BHe⁶⁺ at a bond length of 4, lowest π state: from a local energy fitted at a few configurations to a proof

An electron moves around two fixed nuclei on the z axis: A, of charge 5, at z = −2, and B, of charge 2, at z = 2. The boron nucleus is A, not B. The electron's distances are a from A and b from B. E is the lowest level with angular momentum 1 about the z axis. In atomic units, without the constant Coulomb energy between A and B,
  H = −∇²/2 + V, with V = −5/a − 2/b.
A large variational calculation gives E ≈ −3.61934 (computed), and the continuum for this symmetry starts at 0. The task is to prove a lower bound without a basis set.

The configurations are |a − b| ≤ 4 ≤ a + b. Let c = (a² + b² − 16)/(2ab), the cosine of the angle between the directions to A and B. The lowest state is unique and has no nodes beyond those that its symmetry forces, so it is χ times a function of a and b, where χ = x + iy. As ∇²χ = 0, ∇²(χf) = χΔf, where Δf = ∇²f + 2∇χ·∇f/χ. Then
  |∇a|² = 1, |∇b|² = 1, ∇a·∇b = c, Δa = 4/a, Δb = 4/b.

The local energy of φ = χ exp(−S) is
  W = Hφ/φ = V + ΔS/2 − |∇S|²/2.
For any state ψ of this form, integration by parts gives ⟨ψ|H − W|ψ⟩ = ∫|∇ψ − ψ∇φ/φ|²/2 ≥ 0, so E ≥ inf W (Barta's inequality). Here S must be finite inside the region. It may have cusps, but no kink across a surface, which would add a delta function to W. It is easy to choose the coefficients that maximize the lowest W on a sample of configurations, but that proves nothing, since the optimum tends to push W down wherever it is not sampled. So minimize W numerically to find a counterexample, a simple configuration where W is lower, add it to the sample, and optimize again. The coefficients are rounded one at a time, optimizing the rest again. Rounding can lower W a little. The final bound is a round number just below inf W, and its gap to E comes from the printed numbers. Where W can diverge, the constraint is that its leading coefficient is not negative. Limits are for ε → 0⁺.

Take S = αa + βb + γ(a − b)² + δ(a − b)⁵, for which
  W = (2α − 5)/a + 4γ(a − b)/a + 10δ(a − b)⁴/a + 2(β − 1)/b − 4γ(a − b)/b − 10δ(a − b)⁴/b + 2γ + 20δ(a − b)³ − 2γc − 20δc(a − b)³ − (α + 2γ(a − b) + 5δ(a − b)⁴)²/2 − (β − 2γ(a − b) − 5δ(a − b)⁴)²/2 − c(α + 2γ(a − b) + 5δ(a − b)⁴)(β − 2γ(a − b) − 5δ(a − b)⁴).
The last two terms of S were picked by scanning about 30 simple ones, with constants sized from the variational wave function. That scan already optimized S over all configurations, and proved E ≥ −3.661 with
  S = 2.156a + 0.4b − 0.06(a − b)² − 0.0001(a − b)⁵.
Here the coefficients are found again from a sample, and the known optimum's gap to E sets how finely to round, and when to stop.

Begin with a sample of typical configurations, drawn at random from the variational wave function and moved to the nearest points of a coarse grid:
  a = 0.5, b = 4 (on the side of A): W ≈ −10.5 + 4α + 0.5β − 22.63γ + 1822δ − (0.7071α + 0.04419β − 4.64γ + 497.4δ)² − (0.7057β + 4.94γ − 529.5δ)²
  a = 1.5, b = 4.5 (on the side of A): W ≈ −3.7778 + 1.3333α + 0.44444β − 4.2963γ + 80δ − (0.70711α + 0.34046β − 2.1999γ + 148.49δ)² − (0.61975β + 3.7185γ − 251δ)²
  a = 1.75, b = 4.25 (on the side of A): W ≈ −3.328 + 1.143α + 0.4706β − 2.05γ − 73.53δ − (0.7071α + 0.2436β − 2.317γ + 90.52δ)² − (0.6638β + 3.319γ − 129.7δ)²
  a = 0.75, b = 3.75 (on the side of A): W ≈ −7.2 + 2.6667α + 0.53333β − 10.311γ + 192δ − (0.70711α − 0.17285β − 5.2797γ + 356.38δ)² − (0.68566β + 4.1139γ − 277.69δ)²
  a = 0.85, b = 3.35 (on the side of A): W ≈ −6.479 + 2.353α + 0.597β − 5.356γ − 192.1δ − (0.7071α − 0.5035β − 6.053γ + 236.4δ)² − (0.4965β + 2.482γ − 96.97δ)²

Round 1. The best coefficients for the sample are about δ = −0.0011, γ = 0.029, β = −0.529 and α = 3.024, and the lowest W in it is then −3.508. That is above the computed E, so W must be lower somewhere else.
A counterexample is a = ε, b = 4 + ε (at A), where
  εW → 2α − 16γ + 2560δ − 5.
With these coefficients that is −2.2, so W → −∞. Add it to the sample.

Round 2. The best coefficients for the sample are about δ = 0.0007, γ = 0.336, β = −1.755 and α = 4.292, and the lowest W in it is then −3.589. That is above the computed E, so W must be lower somewhere else.
A counterexample is a = 4 + ε, b = ε (at B), where
  εW → 2β − 16γ − 2560δ − 2.
With these coefficients that is −13, so W → −∞. Add it to the sample.

Round 3. The best coefficients for the sample are about δ = −0.0001, γ = −0.0586, β = 0.404 and α = 2.16, and the lowest W in it is then −3.642.
A counterexample is a = 0.1, b = 4.1 (on the axis, on the side of A), where
  W ≈ −50.488 + 20α + 0.4878β − 156.1γ + 24976δ − (0.70711α + 0.70711β)².
With these coefficients that is −3.728. Add it to the sample.

Round 4. The best coefficients for the sample are about δ = −0.000094, γ = −0.059, β = 0.41 and α = 2.154, and the lowest W in it is then −3.645.
A counterexample is a = 4.2, b = 0.2 (on the axis, on the side of B), where
  W = −α²/2 − αβ − β²/2 + 10α/21 + 10β − 1600γ/21 − 256000δ/21 − 235/21.
With these coefficients that is −3.711. Add it to the sample.

Round 5. The best coefficients for the sample are about δ = −0.000095, γ = −0.0594, β = 0.413 and α = 2.152, and the lowest W in it is then −3.645.
A counterexample is a = 0.3, b = 4.3 (on the axis, on the side of A), where
  W ≈ −17.132 + 6.6667α + 0.46512β − 49.612γ + 7938δ − (0.70711α + 0.70711β)².
With these coefficients that is −3.690. Add it to the sample.

Round 6. The best coefficients for the sample are about δ = −0.000086, γ = −0.06, β = 0.423 and α = 2.144, and the lowest W in it is then −3.650.
A counterexample is a = 0.9, b = 4.2 (on the side of A), where
  W ≈ −6.0317 + 2.2222α + 0.47619β − 10.172γ + 549.51δ − (0.70711α + 0.22915β − 3.1545γ + 283.41δ)² − (0.66895β + 4.415γ − 396.66δ)².
With these coefficients that is −3.666. Add it to the sample.

Round 7. The best coefficients for the sample are about δ = −0.000115, γ = −0.06, β = 0.387 and α = 2.18, and the lowest W in it is then −3.650.
A counterexample is a = 0.5, b = 4.5 (on the axis, on the side of A), where
  W = −α²/2 − αβ − β²/2 + 4α + 4β/9 − 256γ/9 + 40960δ/9 − 94/9.
With these coefficients that is −3.664. Add it to the sample.

Round 8. The best coefficients for the sample are about δ = −0.000111, γ = −0.06, β = 0.389 and α = 2.179, and the lowest W in it is then −3.653.
A counterexample is a = 4.5, b = 0.5 (on the axis, on the side of B), where
  W = −α²/2 − αβ − β²/2 + 4α/9 + 4β − 256γ/9 − 40960δ/9 − 46/9.
With these coefficients that is −3.672. Add it to the sample.

Round 9. The best coefficients for the sample are about δ = −0.000112, γ = −0.0603, β = 0.39 and α = 2.177, and the lowest W in it is then −3.653.
A counterexample is a = 1, b = 4 (on the side of A), where
  W ≈ −5.5 + 2α + 0.5β − 7.25γ + 135δ − (0.7071α + 0.08839β − 3.712γ + 250.6δ)² − (0.7016β + 4.209γ − 284.1δ)².
With these coefficients that is −3.663. Add it to the sample.

Round 10. The best coefficients for the sample are about δ = −0.000092, γ = −0.06, β = 0.408 and α = 2.144, and the lowest W in it is then −3.659.
A counterexample is a = 0.8, b = 4 (on the side of A), where
  W ≈ −6.75 + 2.5α + 0.5β − 11γ + 458.8δ − (0.7071α + 0.07071β − 4.073γ + 333.7δ)² − (0.7036β + 4.503γ − 368.9δ)².
With these coefficients that is −3.663. Add it to the sample.

Round 11. The best coefficients for the sample are about δ = −0.000102, γ = −0.06, β = 0.397 and α = 2.158, and the lowest W in it is then −3.659.
No configuration is much lower now. With S = 2.158a + 0.397b − 0.06(a − b)² − 0.000102(a − b)⁵, the inequality W ≥ −3.661, with its denominators cleared, was verified rigorously for all configurations by Bernstein subdivision. That proves E ≥ −3.661, which leaves a gap of 0.042 to the computed E. This bound is the same as the one that the scan had already proved. Without rounding, the lowest W in the sample could reach −3.658 (computed). So no coefficients can give more than about that, and the rest of the gap needs more terms.